Zero-point isotope shift between ²⁷Al³²S and ²⁷Al³⁴S

The ²Σ⁺ state of ²⁷Al³²S, not rotating and with electron spin ignored, is modelled in cm⁻¹ on the whole line by

H = −3.32941 d²/dx² + V, V = 26580y² + 500y³ − 1000y⁴ − 500y⁵, y = 1 − e⁻ˣ < 1.

Here x = 1.7(r − 2.045) for a bond length r in Å, and the reduced mass 14.6328 u gives the kinetic coefficient K = 3.32941. V was fitted to B3LYP/def2-TZVPP energies from 1.83 to 2.40 Å (rms error 0.8 cm⁻¹ about its unrounded minimum) and made to keep a single well outside that range; the rounded numbers define H.

For ²⁷Al³⁴S (reduced mass 15.0371 u) V is the same and K = 3.23989. With E(K) the lowest eigenvalue, bound Δ = E(3.32941) − E(3.23989), and the rms spread of r in ²⁷Al³²S. All claims are about this model, not about experiment.

Bounds, including derived ones and any figure marked "at least", are rounded outwards (lower ones down, upper ones up). Percentages of Δ come from the printed bounds, and ⟨V⟩ is the printed upper bound less the kinetic energy.

Sturm's theorem gives V ≥ 25279(y + 0.0005)² − 0.13, a Morse curve, so at each K used below

E(K) ≥ 1.0005√(25279K) − K/4 − 0.13.

This is 289.29 for ²⁷Al³²S and 285.38 for ²⁷Al³⁴S. The state exp(−px − be⁻ˣ) has kinetic energy Kp/2. For ²⁷Al³²S, p = 88.81 and b = 89.3 give 147.842451 and ⟨V⟩ ≈ 148.729349, so E ≤ 296.571800, with energy variance 0.3459. For ²⁷Al³⁴S, p = 90.01 and b = 90.5 give 145.811249 and ⟨V⟩ ≈ 146.758478, so E ≤ 292.569727, with energy variance 0.3237. From V ≥ 25300(y + 0.002)² − 3, the next levels are at least 861.9 and 850.3. Temple's inequality subtracts 0.3459/565.33 and 0.3237/557.73, leaving the lower bounds 296.571187 and 292.569145.

Subtracting gives −4 ≤ Δ ≤ 12 with the Morse bound, which does not even fix the sign. But H is linear in K, so E(K) is concave, and the slope Δ/0.08952 lies between those of chords reaching a distance h further out on either side, to fictitious masses. Errors in E are then multiplied by 0.08952/h, while curvature costs more as h grows. With h = 2, the Morse formula gives E(5.32941) ≥ 365.76 and E(1.23989) ≥ 176.68, so

(365.76 − 296.5718)/2 ≤ Δ/0.08952 ≤ (292.569727 − 176.68)/2, or 3.0 ≤ Δ ≤ 5.2.

The table repeats this with three grades of bound on E, each also calculated at the fictitious masses. The last multiplies the trial state by a sextic in y (6 ms per mass), which gives [296.5715845, 296.5715846] and [292.5695117, 292.5695118] for the two real ones.

Δ from | Morse | Temple | Temple, 7 functions
subtraction | [−4, 12] | [4.0014, 4.0027] | [4.0020727, 4.0020729]
h = 2 | [3.0, 5.2] | [3.5, 5.0] | [3.5, 5.0]
h = 0.5 | [2.4, 5.4] | [3.83, 4.20] | [3.83, 4.20]
h = 0.1 | [−3, 11] | [3.94, 4.07] | [3.94, 4.07]
h = 0.03 | [−18, 26] | [3.964, 4.042] | [3.965, 4.040]
h = 0.006 | [−105, 112] | [3.964, 4.041] | [3.973, 4.032]

With the Morse bound, chords at h = 2 narrow the width from 400% of Δ to 55%. With Temple's, subtraction (0.032% of Δ) beats the best chords (1.9%, at h = 0.006). With 7 functions, subtraction (5.0×10⁻⁶% of Δ) beats the best chords (1.5%, at h = 0.006). The table's best ends give 4.0020727 ≤ Δ ≤ 4.0020729 cm⁻¹. The harmonic rule √26580·(√3.32941 − √3.23989) = 4.02655 is too high by at least 0.024; less the Morse term 0.08952/4 it is 4.00417, too high by at least 0.0020.

The slope dE/dK is ⟨−d²/dx²⟩. Chords to K = 3.32941 ± 0.003, with 11 functions, put it between 44.3914 and 44.4116, so Heisenberg's inequality gives Var x ≥ 1/(4·44.4116). In the other direction, the sum rule Σₙ(Eₙ − E₀)|x₀ₙ|² = 3.32941 gives Var x ≤ 3.32941/(E₁ − E₀). From V ≥ 25300(y + 0.002)² − 3, E₂ ≥ 1430, and Lehmann's method with 10 functions proves E₁ − E₀ ≥ 588.111. Dividing by the scale 1.7 Å⁻¹, the rms spread of r in ²⁷Al³²S lies in [4.413, 4.426] pm. A grid solution has 4.420 pm, with 0.55% of the sum rule beyond n = 1 (both uncertified). The harmonic value 4.4004 pm is too low by at least 0.012 pm.

Gaps and ratios use the printed bounds unless stated. Intermediate decimals and uncertified values are each rounded from full precision.